Blume–Capel model on the fcc lattice of corners and face centres, with J₁, J₁′ and D

The infinite fcc lattice of corners and face centres consists of the integer points (x, y, z) with no odd coordinate (type A) or two (type B), with metric R² = x² + y² + z². Each site has a spin S = 0 or ±1, and H = Σ J SᵢSⱼ + Σ D Sᵢ², counting each pair once, with couplings labelled by symmetry class.

class | R² | example | pairs per site
1 | 2 | (0,0,0) to (1,1,0), A–B | 3
1′ | 2 | (1,1,0) to (1,0,1), B–B | 3

Bound the ground-state energy per site, E₀, for (J₁, J₁′, D) = (−5, 3, 8), (−4, 3, 10) and (1, 1, 1).

With spatial averages Q = ⟨S²⟩ and C = ⟨SᵢSⱼ⟩, the energy per site is E = 3J₁C₁ + 3J₁′C₁′ + (1/4)DQ_A + (3/4)DQ_B. An inequality that holds in every state of a small cluster can be averaged over all the cluster's symmetry images. That makes it a linear constraint on these moments in any configuration, periodic or not. Below, a, b, c, … are the values on a cluster's sites, in order, and brackets give the classes of their pairs. Each step adds a constraint that the last optimum violates, and minimizes E again. The steps were picked from a wider search, with the final certificate known.

For (−5, 3, 8), E = 2Q_A + 6Q_B − 15C₁ + 9C₁′. Term by term, E ≥ −24 at the moments (Q_A, Q_B, C₁, C₁′) = (0, 0, 1, −1).
On the pair a (0,0,0), b (1,1,0) [types AB; in class 1], b² − ab ≥ 0 in all 3² states, so L₁ = Q_B − C₁ ≥ 0. It was −1 at the last optimum; now linear programming gives E ≥ −18 at (0, 1, 1, −1).
On the sites of L₁, a² − ab ≥ 0 in all 3² states, so L₂ = Q_A − C₁ ≥ 0. It was −1; now E ≥ −16 at (1, 1, 1, −1).
On the equilateral triangle a (0,0,0), b (1,1,0), c (1,0,1) [types ABB; ab, ac in class 1; bc in 1′], b² + c² − ab − ac + 2bc ≥ 0 in all 3³ states, so L₃ = Q_B − C₁ + C₁′ ≥ 0. It was −1; now E ≥ −7 at (1, 1, 1, 0).
On the sites of L₃, −ab − ac + bc ≥ −1 in all 3³ states, so L₄ = 1 − 2C₁ + C₁′ ≥ 0. It was −1; now E ≥ −7/2 at (1/2, 1/2, 1/2, 0).
On the sites of L₃, 2a² + b² + c² − 3ab − 3ac + 2bc ≥ 0 in all 3³ states, so L₅ = Q_A + Q_B − 3C₁ + C₁′ ≥ 0. It was −1/2; now E ≥ −3 at (0, 1, 0, −1).
On (1,1,0), (1,0,1), (0,1,1) [types BBB; all pairs in class 1′], a² + b² + c² + 2ab + 2ac + 2bc ≥ 0 in all 3³ states, so L₆ = Q_B + 2C₁′ ≥ 0. It was −1; now E ≥ −8/3 at (2/3, 2/3, 1/3, −1/3).
On the regular tetrahedron a (0,0,0), b (1,1,0), c (1,0,1), d (0,1,1) [types ABBB], add these lines, whose means follow the arrows:
  2a² → 2Q_A
  b² + c² + d² → 3Q_B
  −3(ab + ac + ad) → −9C₁
  2(bc + bd + cd) → 6C₁′
Over 3⁴ states the least sum is 0, so L₇ = 2Q_A + 3Q_B − 9C₁ + 6C₁′ ≥ 0. It was −5/3; now E ≥ −1 at (1, 1/3, 1/3, 0).
The certificate is E + 1 = (3/2)L₁ + (3/2)L₇ + (1 − Q_A), in which no term is negative. From above, a search of periodic cells suggests S = 0 at (0,1,1); otherwise S = +1, with periods (2,0,0), (0,2,0), (0,0,2) (4-site cell). Per cell SᵢSⱼ sums to 8 over 12 and 4 over 12 pairs, and the moments are (1, 2/3, 2/3, 1/3), so E₀ = −1.
Relative to the ordering energy (a uniformly random configuration’s energy minus this one’s), 16/3 + 1 = 19/3, the gap went 363%, 268%, 237%, 95%, 39%, 32%, 26%, 0, and dropping one constraint reopens it to 7.9% (L₁) or 26% (L₇). In this structure (1,0,1) and its periodic copies can each change at no cost, and no two share a term, so the residual entropy is at least (1/4) ln 2 per site.

For (−4, 3, 10), E = (5/2)Q_A + (15/2)Q_B − 12C₁ + 9C₁′. With L₁ to L₇, E ≥ 0 at (0, 0, 0, 0).
The certificate is E = (3/4)L₁ + (3/4)L₆ + (5/4)L₇ + (9/4)Q_B. Take S = 0 everywhere. Per cell SᵢSⱼ sums to 0 over 12 and 0 over 12 pairs, which matches the optimum, so E₀ = 0.
Relative to the ordering energy, 20/3, dropping one constraint reopens the gap to 5.0% (L₇). Dropping just L₁ or L₆ costs nothing. For general couplings the multipliers are (−24J₁ − 9D)/8 on L₁, (12J₁′ − 3D)/8 on L₆, D/8 on L₇ and (24J₁ − 12J₁′ + 15D)/8 on Q_B. Varying J₁′ alone, the proof holds for 5/2 ≤ J₁′ ≤ 9/2.

For (1, 1, 1), E = (1/4)Q_A + (3/4)Q_B + 3C₁ + 3C₁′. With L₁ to L₇, E ≥ −15/4 at (0, 1, −1, −1/2).
On the sites of L₁, a² + ab ≥ 0 in all 3² states, so L₈ = Q_A + C₁ ≥ 0. It was −1; now E ≥ −7/2 at (1, 1, −1, −1/2).
On the sites of L₃, ab + ac + bc ≥ −1 in all 3³ states, so L₉ = 1 + 2C₁ + C₁′ ≥ 0. It was −3/2; now E ≥ −23/16 at (1/4, 1, −1/4, −1/2).
On the sites of L₆, ab + ac + bc ≥ −1 in all 3³ states, so L₁₀ = 1 + 3C₁′ ≥ 0. It was −1/2; now E ≥ −17/12 at (1/3, 2/3, −1/3, −1/3).
On the sites of L₃, 2a² + b² + c² + 3ab + 3ac + 2bc ≥ 0 in all 3³ states, so L₁₁ = Q_A + Q_B + 3C₁ + C₁′ ≥ 0. It was −1/3; now E ≥ −4/3 at (2/3, 2/3, −1/3, −1/3).
On the sites of L₇, add:
  2a² → 2Q_A
  b² + c² + d² → 3Q_B
  3(ab + ac + ad) → 9C₁
  2(bc + bd + cd) → 6C₁′
Over 3⁴ states the least sum is 0, so L₁₂ = 2Q_A + 3Q_B + 9C₁ + 6C₁′ ≥ 0. It was −5/3; now E ≥ −1 at (1, 1, −1/3, −1/3).
The certificate is E + 1 = (1/3)L₁₀ + (1/3)L₁₂ + (5/12)(1 − Q_A) + (1/4)(1 − Q_B). Take S = −1 where y ≡ 0 mod 2; otherwise S = +1 (4-site cell). Per cell SᵢSⱼ sums to −4 over 12 and −4 over 12 pairs, which matches the optimum, so E₀ = −1.
Relative to the ordering energy, 2/3 + 1 = 5/3, the gap went 165%, 150%, 26%, 25%, 20%, 0, and dropping one constraint reopens it to 10% (L₁₀) or 20% (L₁₂). As C₁ = −1/3 − (2/9)L₁₀ + (1/9)L₁₂ + (2/9)(1 − Q_A) + (1/3)(1 − Q_B), any configuration within ε of E₀ has −1/3 − (2/3)ε ≤ C₁ ≤ −1/3 + (4/3)ε.

The searches whose results were kept took 0.3 s.